Local energies for Rydberg atoms with blockade on a graph of six sites and ten bonds

The bonds ⟨ij⟩ are 1–2, 2–3, 2–4, 2–5, 3–4, 3–5, 3–6, 4–5, 4–6, 5–6. Each atom is 0 or 1 (excited, at energy δ), and bonded atoms are never both excited. Each allowed flip has amplitude −g. Enclose the lowest eigenvalue E₀ for
  (a) g = 1; δ = −6 on sites 1, 2 and −4 elsewhere
  (b) g = 1 on sites 2, 6 and 2 elsewhere; δ = −3 on sites 2, 6 and −6 elsewhere
  (c) g = 2 on site 1 and 1 elsewhere; δ = 4 on site 6 and −6 elsewhere

Bounds are rounded outwards (lower ones down, upper ones up). Percentages come from the rounded numbers as printed.

(a) No off-diagonal element is positive, so by Perron–Frobenius some ground state is nonnegative and has every symmetry. Up to the site permutations (3 4 5) and (3 4), the amplitudes (with their weights) are ψ₁ on 000000 (1), ψ₂ on 100000 (1), ψ₃ on 010000 (1), ψ₄ on 001000 (3), ψ₅ on 000001 (1), ψ₆ on 101000 (3), ψ₇ on 100001 (1), ψ₈ on 010001 (1). The weight w counts the configurations that share an amplitude. H is symmetric for the squared norm Σ wψ², and ⟨H⟩ = Σ wψ(Hψ)/Σ wψ². On the amplitudes, H acts as
  (Hψ)₁ = −ψ₂ − ψ₃ − 3ψ₄ − ψ₅
  (Hψ)₂ = −ψ₁ − 6ψ₂ − 3ψ₆ − ψ₇
  (Hψ)₃ = −ψ₁ − 6ψ₃ − ψ₈
  (Hψ)₄ = −ψ₁ − 4ψ₄ − ψ₆
  (Hψ)₅ = −ψ₁ − 4ψ₅ − ψ₇ − ψ₈
  (Hψ)₆ = −ψ₂ − ψ₄ − 10ψ₆
  (Hψ)₇ = −ψ₂ − ψ₅ − 10ψ₇
  (Hψ)₈ = −ψ₃ − ψ₅ − 10ψ₈
The row sums are −6, −11, −8, −6, −7, −12, −12, −12, so E₀ ≥ −12 (Gershgorin).

For any positive ψ, the lowest level is a weighted average of the entry-by-entry ratios Hψ/ψ, as the overlap of ψ with that nonnegative ground state shows. So the least ratio is a lower bound (Barta), while ⟨H⟩ is an upper bound. ψ = (1, 5, 1, 1, 2, 6, 6, 3) gives Hψ = (−11, −55, −10, −11, −18, −66, −67, −33), with ratios of about −11, −11, −10, −11, −9, −11, −11.17, −11. The least gives E₀ ≥ −67/6 ≥ −11.1667, and ⟨H⟩ = (−11 − 275 − 10 − 33 − 36 − 1188 − 402 − 99)/(1 + 25 + 1 + 3 + 4 + 108 + 36 + 9) = −2054/187 ≤ −10.9839.

ψ = (3, 15, 2, 3, 4, 18, 18, 6) gives Hψ = (−30, −165, −21, −33, −43, −198, −199, −66), with ratios of about −10, −11, −10.5, −11, −10.75, −11, −11.06, −11. The least gives E₀ ≥ −199/18 ≥ −11.0556, and ⟨H⟩ = (−90 − 2475 − 42 − 297 − 172 − 10692 − 3582 − 396)/(9 + 225 + 4 + 27 + 16 + 972 + 324 + 36) ≤ −11.0018.

Hence −11.0556 ≤ E₀ ≤ −11.0018, a gap of 5.4% of the trial energy's depth below the best unsymmetrized configuration (at −10). Numerically (uncertified) E₀ ≈ −11.0033, so the lower bound has 97% of the slack.

(b) Now
  (Hψ)₁ = −2ψ₂ − ψ₃ − 6ψ₄ − ψ₅
  (Hψ)₂ = −2ψ₁ − 6ψ₂ − 6ψ₆ − ψ₇
  (Hψ)₃ = −ψ₁ − 3ψ₃ − ψ₈
  (Hψ)₄ = −2ψ₁ − 6ψ₄ − 2ψ₆
  (Hψ)₅ = −ψ₁ − 3ψ₅ − 2ψ₇ − ψ₈
  (Hψ)₆ = −2ψ₂ − 2ψ₄ − 12ψ₆
  (Hψ)₇ = −ψ₂ − 2ψ₅ − 9ψ₇
  (Hψ)₈ = −ψ₃ − ψ₅ − 6ψ₈
The row sums are −10, −15, −5, −10, −7, −16, −12, −8, so E₀ ≥ −16.

ψ = (2, 5, 1, 2, 1, 6, 2, 1) gives Hψ = (−24, −72, −6, −28, −10, −86, −25, −8), with ratios of about −12, −14.4, −6, −14, −10, −14.33, −12.5, −8. The least gives E₀ ≥ −72/5 = −14.4, and ⟨H⟩ = (−48 − 360 − 6 − 168 − 10 − 1548 − 50 − 8)/(4 + 25 + 1 + 12 + 1 + 108 + 4 + 1) = −1099/78 ≤ −14.0897.

ψ = (5, 16, 1, 6, 2, 19, 4, 1) gives Hψ = (−71, −224, −9, −84, −20, −272, −56, −9), with ratios of about −14.2, −14, −9, −14, −10, −14.32, −14, −9. The least gives E₀ ≥ −272/19 ≥ −14.3158, and ⟨H⟩ = (−355 − 3584 − 9 − 1512 − 40 − 15504 − 224 − 9)/(25 + 256 + 1 + 108 + 4 + 1083 + 16 + 1) = −7079/498 ≤ −14.2148.

Hence −14.3158 ≤ E₀ ≤ −14.2148, a gap of 4.6% of the trial energy's depth below the best unsymmetrized configuration (at −12). Numerically E₀ ≈ −14.2278, so the lower bound has 87% of the slack.

(c) Now
  (Hψ)₁ = −2ψ₂ − ψ₃ − 3ψ₄ − ψ₅
  (Hψ)₂ = −2ψ₁ − 6ψ₂ − 3ψ₆ − ψ₇
  (Hψ)₃ = −ψ₁ − 6ψ₃ − ψ₈
  (Hψ)₄ = −ψ₁ − 6ψ₄ − 2ψ₆
  (Hψ)₅ = −ψ₁ + 4ψ₅ − 2ψ₇ − ψ₈
  (Hψ)₆ = −ψ₂ − 2ψ₄ − 12ψ₆
  (Hψ)₇ = −ψ₂ − 2ψ₅ − 2ψ₇
  (Hψ)₈ = −ψ₃ − ψ₅ − 2ψ₈
The row sums are −7, −12, −8, −9, 0, −15, −5, −4, so E₀ ≥ −15.

ψ = (1, 2, 1, 1, 1, 3, 1, 1) gives Hψ = (−9, −24, −8, −13, 0, −40, −6, −4), with ratios of about −9, −12, −8, −13, 0, −13.33, −6, −4. The least gives E₀ ≥ −40/3 ≥ −13.3334, and ⟨H⟩ = (−9 − 48 − 8 − 39 − 360 − 6 − 4)/(1 + 4 + 1 + 3 + 1 + 27 + 1 + 1) = −158/13 ≤ −12.1538.

ψ = (3, 9, 1, 6, 1, 19, 1, 1) gives Hψ = (−38, −118, −10, −77, −2, −249, −13, −4), with ratios of about −12.67, −13.11, −10, −12.83, −2, −13.11, −13, −4. The least gives E₀ ≥ −118/9 ≥ −13.1112, and ⟨H⟩ = (−114 − 1062 − 10 − 1386 − 2 − 14193 − 13 − 4)/(9 + 81 + 1 + 108 + 1 + 1083 + 1 + 1) ≤ −13.0614.

Hence −13.1112 ≤ E₀ ≤ −13.0614, a gap of 4.7% of the trial energy's depth below the best unsymmetrized configuration (at −12). Numerically E₀ ≈ −13.0770, so the lower bound has 69% of the slack.